Casimir bounds for spins 5/2 on a polyhedron of 4 triangles, 6 quadrilaterals and 1 hexagon

All 12 sites have spin s = 5/2. H = Σ J Sᵢ·Sⱼ over 21 bonds:
J = 1 on the path 1–2–…–12, 1–3, 1–6, 2–12, 3–11, 4–6, 5–9, 6–12, 7–9, 8–12, 10–12
Bound E₀, the lowest of its 2.2×10⁹ energies, by splitting H into solvable pieces.

Bounds, including those in the coupled state's steps, are rounded outwards (lower ones down, upper ones up). Gaps, the slack and its shares come from the printed numbers.

If H is a sum of pieces, E₀ is at least the sum of their lowest eigenvalues. S(A) sums the spins on the sites A, so S(A)² = Σ s(s+1) + 2Σ Sᵢ·Sⱼ. Two such spins of sizes a and b, coupled to c (written a ⊗ b → c), have S(A)·S(B) = [c(c+1) − a(a+1) − b(b+1)]/2. Images are under the 4 symmetries generated by (1 2)(4 11)(5 10)(6 12)(7 8) and (1 7)(2 8)(3 9)(4 5)(10 11).

Minimizing each bond, E₀ ≥ −21×(5/2)×(5/2 + 1) = −183.75. That would need S₆·S(1,4,5,7,12) = −5×8.75 = −43.75, below its minimum −33.75.

A star is a site with some of its neighbours. A linear program shares the couplings among stars:
  0.5 S₆·S(1,4,5,7,12) ≥ −0.5×(5/2)×(25/2 + 1) = −16.875; likewise S₁₂·S(2,6,8,10,11)
  0.5 S₃·S(1,2,4,11) ≥ −0.5×(5/2)×(10 + 1) = −13.75; likewise S₉·S(5,7,8,10)
  0.5 S₁·S(2,3,6) ≥ −0.5×(5/2)×(15/2 + 1) = −10.625; likewise S₂·S(1,3,12), S₇·S(6,8,9) and S₈·S(7,9,12)
  0.5 S₄·S(3,5,6) ≥ −0.5×(5/2)×(15/2 + 1) = −10.625; likewise S₅·S(4,6,9), S₁₀·S(9,11,12) and S₁₁·S(3,10,12)
Pairs in several pieces get their full J: 2×0.5 = 1 on 1–2, 1–3, 1–6, 3–4, 4–5, 4–6, 6–12 (and pairs equivalent by symmetry). So E₀ ≥ −2×16.875 − 2×13.75 − 4×10.625 − 4×10.625 = −146.25. No weights do better: ⟨Sᵢ·Sⱼ⟩ = −7.5 on 1–2, 1–3, 2–3, 7–8, 7–9, 8–9; −6.25 on 1–6, 2–12, 3–4, 3–11, 4–6, 5–6, 5–9, 6–7, 8–12, 9–10, 10–12, 11–12; −8.75 on 4–5, 6–12, 10–11 obeys all such inequalities at this energy. But it makes S(1,2,3)² = 26.25 + 2×(−3×7.5) = −18.75, below its minimum 0.75.

Adding triangles:
  0.5 S₆·S(1,7,12) ≥ −0.5×(5/2)×(15/2 + 1) = −10.625; likewise S₁₂·S(2,6,8)
  0.5 S(1,2,3)² ≥ 0.5×(1/2)×(3/2) = 0.375; likewise S(7,8,9)²
  S₃·S(4,11) ≥ −(5/2)×(5 + 1) = −15; likewise S₉·S(5,10)
  0.5 S(4,5,6)² ≥ 0.5×(1/2)×(3/2) = 0.375; likewise S(10,11,12)²
  0.5 S₆·S(1,7) ≥ −0.5×(5/2)×(5 + 1) = −7.5; likewise S₁₂·S(2,8)
Pairs in several pieces get their full J: 2×0.5 = 1 on 1–6, 6–12 (and pairs equivalent by symmetry). Subtract the squares' s(s+1) terms, 6×8.75 = 52.5. So E₀ ≥ −2×10.625 + 2×0.375 − 2×15 + 2×0.375 − 2×7.5 − 52.5 = −117.25. Bicliques such as S(1,4)·S(3,6) gain nothing.

Any state's mean energy bounds E₀ from above. A collinear state with 2, 3, 5, 6, 8, 10 down frustrates 2–3, 5–6, 7–9, 11–12 and gives −17×6.25 + 4×6.25 = −81.25. In a coupled state Sᵢ acts as gᵢS(A) (projection theorem), with g = 1 at first. Joining A to B adds the energy K times the product S(A)·S(B), where K = Σ J gᵢgⱼ over the bonds between them:
  Align S(1,4) to 5: g = 1/2.
  Align S(2,6,8) to 15/2: g = 1/3.
  Align S(5,10) to 5: g = 1/2.
  Align S(7,12) to 5: g = 1/2.
  S(5,10) with S₉, 5 ⊗ 5/2 → 5/2: product (8.75 − 30 − 8.75)/2 = −15, K = 2×1×(1/2) = 1, energy −15; g scales by (30 − 15)/8.75 = 12/7 and −5/7.
  S₃ with S(5,9,10), 5/2 ⊗ 5/2 → 5: product (30 − 8.75 − 8.75)/2 = 6.25, K = 0, energy 0; g scales by 1/2 and 1/2.
  S(3,5,9,10) with S₁₁, 5 ⊗ 5/2 → 5/2: product (8.75 − 30 − 8.75)/2 = −15, K = 1×(1/2) + 1×(3/7) = 13/14, energy −195/14; g scales by (30 − 15)/8.75 = 12/7 and −5/7.
  S(1,4) with S(3,5,9,10,11), 5 ⊗ 5/2 → 5/2: product (8.75 − 30 − 8.75)/2 = −15, K = 2×1×(1/2)×(6/7) + 1×(1/2)×(36/49) = 60/49, energy −900/49; g scales by (30 − 15)/8.75 = 12/7 and −5/7.
  S(1,3,4,5,9,10,11) with S(7,12), 5/2 ⊗ 5 → 15/2: product (63.75 − 8.75 − 30)/2 = 12.5, K = 1×(150/343)×(1/2) + 1×(−180/343)×(1/2) + 1×(1/2)×(25/49) = 145/686, energy 3625/1372; g scales by (8.75 + 12.5)/63.75 = 1/3 and 2/3.
  S(1,3,4,5,7,9,10,11,12) with S(2,6,8), 15/2 ⊗ 15/2 → 0: product (0 − 63.75 − 63.75)/2 = −63.75, K = 3×1×(2/7)×(1/3) + 1×(−10/49)×(1/3) + 1×(−60/343)×(1/3) + 5×1×(1/3)×(1/3) + 1×(50/343)×(1/3) = 2357/3087, energy < −48.67.
So E₀ ≤ −15 − 195/14 − 900/49 + 3625/1372 − 48.67 < −93.32, with S = 0.

method | certified E₀ | relative gap to −101.80
21 bonds | ≥ −183.75 | 81%
+ 106 stars | ≥ −146.25 | 44%
+ 4 triangles | ≥ −117.25 | 15%
+ 6 bicliques | ≥ −117.25 | 15%
+ mixtures of S(A)², S(B)², S(A)·S(B) on pairs, ≤ 6 connected sites, stars or bicliques (0.3 s) | ≥ −111.11 | 9.1%
SDP, ⟨O†O⟩ ≥ 0 for O linear in the spins (21 moments, <0.1 s) | ≥ −125.31 | 23%
SDP, O quadratic (612 moments, 0.5 s) | ≥ −103.50 | 1.7%
collinear | ≤ −81.25 | 20%
coupled | ≤ −93.32 | 8.3%
matrix-product state (80 multiplets kept, S = 0, 3 s) | ≤ −101.80 | 0

Uncertified ⟨Sᵢ·Sⱼ⟩, averaged over images, in the matrix-product state (coupled state in brackets): −6.07 (−6.58) on 1–2, −2.25 (−0.61) on 1–3, −6.63 (−6.83) on 1–6, −6.77 (−7.23) on 3–4, −5.98 (−5.97) on 4–5, −2.15 (−0.61) on 4–6, −6.51 (−7.08) on 6–12. The last split's slack, −101.8 + 117.25 = 15.45, divides among its pieces by how far their means in that state (from unrounded correlations) exceed their minima:
piece | mean | minimum | share with images
0.5 S(4,5,6)² | 2.84 | 0.375 | 32%
0.5 S(1,2,3)² | 2.56 | 0.375 | 28%
S₃·S(4,11) | −13.53 | −15 | 19%
0.5 S₆·S(1,7) | −6.63 | −7.5 | 11%
0.5 S₆·S(1,7,12) | −9.89 | −10.625 | 10%